Temple and Schur bounds for Fe₄ as a sulfide-bridged chain

All 4 sites are Fe³⁺ (s = 5/2). H = Σ J Sᵢ·Sⱼ over 3 bonds (model values, cm⁻¹):
J = 280 on 2–3
J = 230 on 3–4
J = 170 on 1–2
Bound E(S), the lowest energy of total spin S, and find the ground state's spin.

Bounds are rounded outwards (lower ones down, upper ones up), and the squared elements w and the terms of Schur's sum are rounded up. Errors and differences come from the printed numbers.

With S(…) summing spins, H is H₀ = 230 S(2,4)·S₃ plus V = 170 S₁·S₂ + 50 S₂·S₃. If S(2,4) and S(2,3,4) have spins a and b, H₀ has Kambe's levels ε = −115 a(a+1) + 115 b(b+1) − 1006.25. Piece by piece,
  50 S₂·S(1,3) ≥ −50×(5/2)×(5 + 1) = −750
  120 S₁·S₂ ≥ −120×(5/2)×(5/2 + 1) = −1050
Pairs in several pieces get their full J: 120 + 50 = 170 on 1–2. So V ≥ −750 − 1050 = −1800.

By Weyl, a sector's nth level is at least its nth ε − 1800; ρ is this bound for n = 2. Its first Kambe state has ⟨H⟩ = η ≥ E, where each bond of V adds J × projection factors × the dot product of the groups it joins. V's squared elements w to other states follow from 6j symbols, and only nonzero ones are listed. Temple gives E ≥ η − Σw/(ρ − η) if η < ρ. The Schur complement gives E ≥ L if L < ρ and Σ w/(ε − 1800 − L) ≤ η − L.

S = 0, 6 multiplets: (a, b) = (5, 5/2) at ε = −3450, (4, 5/2) at −2300, (3, 5/2) at −1380, (2, 5/2) at −690, …
  η = −3450 + 170×(6/7)×(−35/4) + 50×(1/2)×(−15) = −5100, and ρ = −4100.
  To (4, 5/2) at −2300: w = (170 − 50)²×275/144 = 27500
  Temple: E ≥ −5100 − 27500/1000 ≥ −5127.5.
  Schur: L = −5126.8 works, as 27500/1026.8 ≤ 26.79 ≤ 26.8.

S = 1, 15 multiplets: (a, b) = (5, 5/2) at ε = −3450, (4, 3/2) at −2875, (5, 7/2) at −2645, (4, 5/2) at −2300, …
  η = −3450 + 170×(6/7)×(−31/4) + 50×(1/2)×(−15) = −34680/7, between −4954.29 and −4954.28, and ρ = −4675.
  To (4, 3/2) at −2875: w = 170²×77/54 < 41210
  To (5, 7/2) at −2645: w = 170²×75/98 < 22118
  To (4, 5/2) at −2300: w = (31×170 − 35×50)²×11/7056 < 19317
  To (4, 7/2) at −1495: w = 170²×25/2646 < 273.1
  Temple: E ≥ −4954.29 − 82918.1/279.28 ≥ −5251.2, worse than Weyl's −5250.
  Schur: L = −5103.5 works, as 41210/428.5 + 22118/658.5 + 19317/1003.5 + 273.1/1808.5 ≤ 96.18 + 33.59 + 19.25 + 0.16 = 149.18 ≤ 149.21.

S = 2, 21 multiplets: (a, b) = (5, 5/2) at ε = −3450, (4, 3/2) at −2875, (5, 7/2) at −2645, (3, 1/2) at −2300, …
  η = −3450 + 170×(6/7)×(−23/4) + 50×(1/2)×(−15) = −32640/7, between −4662.86 and −4662.85, and ρ = −4675.
  To (4, 3/2) at −2875: w = 170²×11/3 < 105967
  To (5, 7/2) at −2645: w = 170²×405/196 < 59717
  To (4, 5/2) at −2300: w = (23×170 − 35×50)²×11/7056 < 7274
  To (4, 7/2) at −1495: w = 170²×5/196 < 737.3
  Temple fails, as η ≥ ρ.
  Schur: L = −5051.2 works, as 105967/376.2 + 59717/606.2 + 7274/951.2 + 737.3/1756.2 ≤ 281.68 + 98.52 + 7.65 + 0.42 = 388.27 ≤ 388.34.

S = 3, 24 multiplets: (a, b) = (5, 5/2) at ε = −3450, (4, 3/2) at −2875, (5, 7/2) at −2645, (3, 1/2) at −2300, …
  η = −3450 + 170×(6/7)×(−11/4) + 50×(1/2)×(−15) = −29580/7, between −4225.72 and −4225.71, and ρ = −4675.
  To (4, 3/2) at −2875: w = 170²×11/2 = 158950
  To (5, 7/2) at −2645: w = 170²×675/196 < 99529
  To (4, 5/2) at −2300: w = (11×170 − 35×50)²×11/7056 < 22.45
  To (4, 7/2) at −1495: w = 170²×25/588 < 1229
  Temple fails, as η ≥ ρ.
  Schur: L = −4965.4 works, as 158950/290.4 + 99529/520.4 + 22.45/865.4 + 1229/1670.4 ≤ 547.35 + 191.26 + 0.03 + 0.74 = 739.38 ≤ 739.68.

Diagonalization certifies −5116.3091 ≤ E(0) ≤ −5116.3090. Errors from that upper end, relative to η − E ≈ −5100 + 5116.309 = 16.309, with Schur and Ritz keeping the lowest Kambe states exactly:
  Weyl: ≥ −5250 (820%)
  Temple: ≥ −5127.5 (69%)
  1 state: ≥ −5126.8 (64%), ≤ −5100 (100%)
  2 states: ≥ −5116.48 (1.0%), ≤ −5116.02 (1.8%)
  3 states: ≥ −5116.3113 (0.014%), ≤ −5116.3051 (0.024%)
Second-order perturbation theory, −5100 − 27500/1150 ≈ −5123.9, is too low by 47% of η − E.

For other spins Weyl gives E(4) ≥ −5250 from (5, 5/2), E(5) ≥ −5250 from (5, 5/2), E(6) ≥ −4445 from (5, 7/2), and no less for the rest. Schur improves that to E(4) ≥ −4842.6 and E(5) ≥ −4513.1. So S = 0 is lowest, by between −5103.5 + 5116.309 = 12.809 and −4954.28 + 5116.3091 = 162.0291 cm⁻¹.